Beyond T2 with three-electron density matrices: singlet stannylene (SnH₂) with H1–Sn–H2 at 165°, (6e, 6o)

The model geometry, chosen for the singlet, is C2v, with these bond lengths in Å: each Sn–H 1.78. Angle: H1–Sn–H2 90°. From there the angle H1–Sn–H2 is set to 165°. H is the Coulomb Hamiltonian of 6 electrons in the 6 natural orbitals of a ¹A₁ CASSCF/def2-SVP (core potential on Sn) solution, with 9 inner orbitals (4 a₁, 1 a₂, 2 b₁, 2 b₂) kept full. This finite model is defined by its integrals in double precision, and its lower bounds say nothing about the continuum.

Orbitals (C2v labels; main atomic weights):
1 (a₁): σ(Sn–H); Sn 5s 60%, H 1s 36%
2 (b₂): σ(Sn–H); H 1s 55%, Sn 5p 43%
3 (a₁): on Sn; Sn 5p 66%, Sn 5s 19%
4 (b₁): Sn 5pπ
5 (a₁): σ*(Sn–H); H 1s 49%, Sn 5p 29%
6 (b₂): σ*(Sn–H); Sn 5p 52%, H 1s 44%

The determinant Φ with occupations |222000⟩ lies at −214.3574 hartree. E is H's lowest singlet eigenvalue, in millihartree (mEh) from there, and −E will be called the correlation energy. How much of the gap that the two-electron conditions leave do the four three-electron conditions close, and which of them matter?

Energy bounds are rounded outwards (lower ones down, upper ones up). The gaps and percentages that follow come from the printed numbers.

⟨H⟩ is linear in the one- and two-electron density matrices (the moments), so its minimum under conditions that every state obeys is a lower bound, here certified in interval arithmetic. The minimizing moments are called the optimum. With annihilators a, occupations n = a†a and their total N, ⟨B†B⟩ ≥ 0 for any linear combination B of monomials aa (D), a†a† (Q) or a†a (G). For aaa (T1) or a†aa (T2), the three-electron terms cancel in ⟨B†B + BB†⟩ ≥ 0. The moments are spin-invariant, and obey the sum rules ⟨X(N − 6)⟩ = ⟨XS_z⟩ = 0 for X = 1 or a†a.

Full CI (56 ¹A₁ functions) gives a state Ψ with the leading weights |222000⟩ 0.858, |220200⟩ 0.070, |202020⟩ 0.013, |211011⟩ 0.012, |121020⟩ 0.011, |112011⟩ 0.0093. Ψ proves E ≤ −67.9338 and is numerically exact, so a lower bound's gap to that is its own slack. With two-electron moments alone:
conditions | E ≥ | gap | gap over −E | seconds
DQG | −73.80 | 5.8662 | 8.6% | 0.1
DQG+T1 | −69.281 | 1.3472 | 2.0% | 0.2
DQG+T1+T2 | −68.0188 | 0.0850 | 0.13% | 0.7

T1 and T2 each ask only that a sum of two squares be positive. With three-electron moments as further unknowns, each square can be held positive alone: ⟨B†B⟩ ≥ 0 for B of type aaa (D3) and a†a†a† (Q3), which add up to T1, and a†aa (E3) and a†a†a (F3), which add up to T2. The sum rules, now also with X = a†a†aa, tie the 20 electron triples to the 15 pairs. The unknowns grow from 135 to 895, and the new conditions are matrices of these sizes, by spatial symmetry.
operators | a₁ | a₂ | b₁ | b₂
D3, Q3, spin 1/2 | 23 | 12 | 13 | 22
D3, Q3, spin 3/2 | 4 | 6 | 4 | 6
E3, F3, spin 1/2 | 72 | 36 | 40 | 68
E3, F3, spin 3/2 | 27 | 18 | 17 | 28

Each line below adds some of them to DQG+T1+T2. An eigenvalue is the least value of a condition's mean square over B with coefficients of norm 1, and the last column has those below −10⁻⁵ of the conditions left out, at the optimum found. That optimum is uncertified. Its three-electron moments do not enter ⟨H⟩ and need not be unique, so one violated inequality can sometimes be mended at no cost, even where the whole condition cannot.
added | E ≥ | gap over −E | share of the DQG+T1+T2 gap closed | seconds | eigenvalues
D3 and Q3 | −68.0128 | 0.12% | 7.1% | 2.3 | E3 −0.0019, F3 −0.0019
E3 | −67.9576 | 0.035% | 72% | 3.0 | D3 −0.00002, Q3 −0.00015, F3 −0.00027
F3 | −67.9580 | 0.036% | 72% | 3.2 | D3 −0.0012, E3 −0.0016
E3 and F3 | −67.9353 | 0.0022% | 98% | 4.0 | –
all four | −67.9351 | 0.0019% | 98% | 3.9 | –

With D3 and Q3, the optimum violates F3, for example on orbitals 1, 2 [σ(Sn–H)], 4 [Sn 5pπ] and 5, 6 [σ*(Sn–H)]. Take B₁ = a†₁↑a†₂↑a₆↓ and B₂ = a†₄↑a†₅↑a₄↓.
rounded mean of | Ψ | optimum
B₁†B₁ = (1−n₁↑)(1−n₂↑)n₆↓ = n₆↓ − n₁↑n₆↓ − n₂↑n₆↓ + n₁↑n₂↑n₆↓ | 0.0003 | 0.0003
B₂†B₂ = (1−n₄↑)n₄↓(1−n₅↑) | 0.0000 | −0.0002
B₁†B₂ = a†₆↓a₂↑a₁↑a†₄↑a†₅↑a₄↓ = a†₄↑a†₅↑a†₆↓a₄↓a₂↑a₁↑ | 0.0000 | −0.0007
The last column's −0.0002 for B₂ is already impossible, and the cross term makes it worse. For B = B₁ + B₂, ⟨B†B⟩ = 0.0003 − 0.0002 − 2×0.0007 = −0.0013, against 0.0003 in Ψ. T2 lets this pass, because the optimum's ⟨BB†⟩ is about 0.95, which makes up for it. Imposing this 2×2 block alone gives E ≥ −68.0126, closing 0.3% of the gap of that rung.

With E3, the optimum violates F3, for example on orbitals 4 [Sn 5pπ] and 5 [σ*(Sn–H)]. For B = a†₄↑a†₅↑a₄↓, B†B = (1−n₄↑)n₄↓(1−n₅↑) = n₄↓ − n₄↑n₄↓ − n₄↓n₅↑ + n₄↑n₄↓n₅↑ has the rounded mean 0.000000 in Ψ, but −0.000004 in that optimum. T2 lets this pass, because the optimum's ⟨BB†⟩ is about 0.000006, which makes up for it. Imposing this inequality alone gains next to nothing.

The optima can be compared with Ψ. In this selection, n with no arrow counts both spins, and S is an orbital's spin.
rounded mean of | Ψ | all four | DQG+T1+T2 | DQG
n₁ | 1.957 | 1.957 | 1.957 | 1.947
n₂ | 1.944 | 1.944 | 1.943 | 1.942
n₃ | 1.808 | 1.808 | 1.807 | 1.780
n₄ | 0.162 | 0.162 | 0.163 | 0.179
n₅ | 0.098 | 0.098 | 0.099 | 0.116
n₆ | 0.031 | 0.031 | 0.032 | 0.036
a†₄↑a†₄↓a₃↓a₃↑ | −0.255 | −0.255 | −0.256 | −0.254
a†₅↑a†₅↓a₂↓a₂↑ | −0.114 | −0.114 | −0.114 | −0.103
a†₅↑a†₅↓a₃↓a₃↑ | −0.079 | −0.079 | −0.079 | −0.087
S₅·S₆ | −0.016 | −0.016 | −0.016 | −0.018
S₁·S₃ | −0.013 | −0.013 | −0.013 | −0.014

So −67.9351 ≤ E ≤ −67.9338. The three-electron conditions divide the gap by about 0.0850/0.0013 = 65, for 5.6 times the run time.